A waveguide of width 3 with two bulges

x | 0 | 2 | 4 | 7 | 11 | 17 | 23 | 27 | 31 | 33 | 35 | 39 | 40
ceiling | 3 | 7 | 5 | 2 | 1 | 0 | −1 | 1 | 2 | 1 | 2 | 0 | 0
floor | 0 | 1 | −1 | −2 | −3 | −4 | −4 | −4 | −4 | −5 | −4 | −4 | −3

Two hard walls run straight between these heights, and level beyond them. Bound the eigenvalues λₙ of −∇² below the continuum.

Bounds are rounded outwards (lower ones down, upper ones up), and all levels with the potential V are rounded down. Gaps and percentages come from the printed numbers.

The continuum's edge is π²/9 = 1.096623. A cross-section of width w costs at least V = π²/w², so the lowest level of −f″ + Vf is a lower bound. Trial states f(x) times the local transverse ground state instead see W = V + (π²(a² + ab + b²)/3 + (a − b)²/4)/w², where a and b are the floor's and ceiling's slopes. So every level of −f″ + Wf is an upper bound (Born–Huang).

x | w | a, b | Ww²
0 to 2 | 3 to 6 | 1/2, 2 | 11π²/4 + 9/16 = 27.70
2 to 4 | 6 | −1, −1 | 2π² = 19.74
4 to 7 | 6 to 4 | −1/3, −1 | 40π²/27 + 1/9 = 14.73
7 to 11 | 4 | −1/4, −1/4 | 17π²/16 = 10.49
11 to 17 | 4 | −1/6, −1/6 | 37π²/36 = 10.14
17 to 23 | 4 to 3 | 0, −1/6 | 109π²/108 + 1/144 = 9.968
23 to 27 | 3 to 5 | 0, 1/2 | 13π²/12 + 1/16 = 10.75
27 to 31 | 5 to 6 | 0, 1/4 | 49π²/48 + 1/64 = 10.09
31 to 33 | 6 | −1/2, −1/2 | 5π²/4 = 12.34
33 to 35 | 6 | 1/2, 1/2 | 5π²/4 = 12.34
35 to 39 | 6 to 4 | 0, −1/2 | 13π²/12 + 1/16 = 10.75
39 to 40 | 4 to 3 | 1, 0 | 4π²/3 + 1/4 = 13.41

At the energy edge − κ², the solution that decays on the left starts with f′/f = κ. By Sturm, a level lies lower exactly if f has a node or ends with f′/f < −κ. In unit steps, integrate with each step's least V at κ = 0.88, and with its largest W at κ = 0.83. The integration carries unrounded values.

to x | w there | least V | f′/f | largest W | f′/f
1 | 9/2 | 0.487 | 0.565 | 3.078 | 1.594
2 | 6 | 0.274 | 0.328 | 1.368 | 1.048
3 | 6 | 0.274 | 0.209 | 0.548 | 0.591
4 | 6 | 0.274 | 0.132 | 0.548 | 0.463
5 | 16/3 | 0.274 | 0.074 | 0.518 | 0.394
6 | 14/3 | 0.347 | 0.091 | 0.677 | 0.471
7 | 4 | 0.453 | 0.199 | 0.921 | 0.649
8 | 4 | 0.617 | 0.396 | 0.655 | 0.549
9 | 4 | 0.617 | 0.488 | 0.655 | 0.516
10 | 4 | 0.617 | 0.524 | 0.655 | 0.504
11 | 4 | 0.617 | 0.536 | 0.655 | 0.500
12 | 4 | 0.617 | 0.541 | 0.634 | 0.485
13 | 4 | 0.617 | 0.542 | 0.634 | 0.479
14 | 4 | 0.617 | 0.543 | 0.634 | 0.477
15 | 4 | 0.617 | 0.543 | 0.634 | 0.476
16 | 4 | 0.617 | 0.543 | 0.634 | 0.476
17 | 4 | 0.617 | 0.543 | 0.634 | 0.476
18 | 23/6 | 0.617 | 0.543 | 0.678 | 0.504
19 | 11/3 | 0.672 | 0.576 | 0.741 | 0.553
20 | 7/2 | 0.734 | 0.623 | 0.814 | 0.613
21 | 10/3 | 0.806 | 0.677 | 0.897 | 0.677
22 | 19/6 | 0.888 | 0.735 | 0.994 | 0.746
23 | 3 | 0.984 | 0.798 | 1.108 | 0.819
24 | 7/2 | 0.806 | 0.719 | 1.195 | 0.875
25 | 4 | 0.617 | 0.597 | 0.878 | 0.729
26 | 9/2 | 0.487 | 0.481 | 0.672 | 0.582
27 | 5 | 0.395 | 0.376 | 0.531 | 0.449
28 | 21/4 | 0.358 | 0.300 | 0.404 | 0.307
29 | 11/2 | 0.326 | 0.234 | 0.366 | 0.202
30 | 23/4 | 0.299 | 0.170 | 0.334 | 0.104
31 | 6 | 0.274 | 0.103 | 0.305 | −0.002
32 | 6 | 0.274 | 0.049 | 0.343 | −0.068
33 | 6 | 0.274 | 0.0003 | 0.343 | −0.145
34 | 6 | 0.274 | −0.049 | 0.343 | −0.248
35 | 6 | 0.274 | −0.102 | 0.343 | −0.421
36 | 11/2 | 0.274 | −0.169 | 0.356 | −0.831
37 | 5 | 0.326 | −0.198 | 0.430 | −4.6
38 | 9/2 | 0.395 | −0.158 | 0.531 | node
39 | 4 | 0.487 | −0.002 | 0.672 | –
40 | 3 | 0.617 | 0.268 | 1.490 | –

The first ends above −0.88 with no node, so no level is below 0.3222. The second has a node, so λ₁ ≤ 0.4078. These and finer steps give these levels, where with V only the first is a bound:

step | levels with V | with W
1 | 0.3304, 0.4077, 0.4703, 0.6414, 0.6452, 0.7117, 0.8160, 0.8455, 0.9685, 1.0460 | 0.3955, 0.5572, 0.6763, 0.7473, 0.7746, 0.8461, 0.9892, 1.0222
1/4 | 0.3371, 0.4305, 0.4884, 0.6513, 0.6709, 0.7339, 0.8452, 0.8773, 0.9942, 1.0782 | 0.3859, 0.5342, 0.6644, 0.7139, 0.7390, 0.8266, 0.9494, 0.9915
1/32 | 0.3392, 0.4384, 0.4940, 0.6532, 0.6795, 0.7406, 0.8544, 0.8881, 1.0025, 1.08761 | 0.3833, 0.5280, 0.6590, 0.7068, 0.7295, 0.8221, 0.9374, 0.9842

Cutting off a lead 1.5 widths down with a Robin wall of coefficient κ leaves a tail that costs at least its threshold minus κ². So λₙ is at least the smaller of that and the cut region's n-th level, which finite elements bound by Lehmann–Goerisch. The same functions, with tails that decay at the rate κ, give upper bounds. Binding is the edge minus the upper bound.

n | κ | lower | upper | binding/edge | gap/binding
1 | 0.8588 | 0.358856 | 0.358857 | 67.3% | 0.00014%
2 | 0.7639 | 0.512837 | 0.512839 | 53.2% | 0.00034%
3 | 0.693 | 0.616164 | 0.616169 | 43.8% | 0.0010%
4 | 0.6433 | 0.682631 | 0.682633 | 37.8% | 0.00048%
5 | 0.6228 | 0.708635 | 0.708639 | 35.4% | 0.0010%
6 | 0.5582 | 0.784950 | 0.784953 | 28.4% | 0.00096%
7 | 0.4484 | 0.895494 | 0.895498 | 18.3% | 0.0020%
8 | 0.4183 | 0.921524 | 0.921529 | 16.0% | 0.0029%
9 | 0.2352 | 1.04128 | 1.04129 | 5.05% | 0.018%

Neumann cuts at x = 0 and 40 leave level 10 at or above 1.109, so exactly nine levels lie below the edge. Of the binding energies of the first nine, in steps of 1/32, V gives 103%, 113%, 125%, 107%, 108%, 114%, 120%, 119% and 170%, and W gives 97%, 97%, 91%, 94%, 95%, 88%, 79%, 64% and nothing. The stepped V also has one spurious level.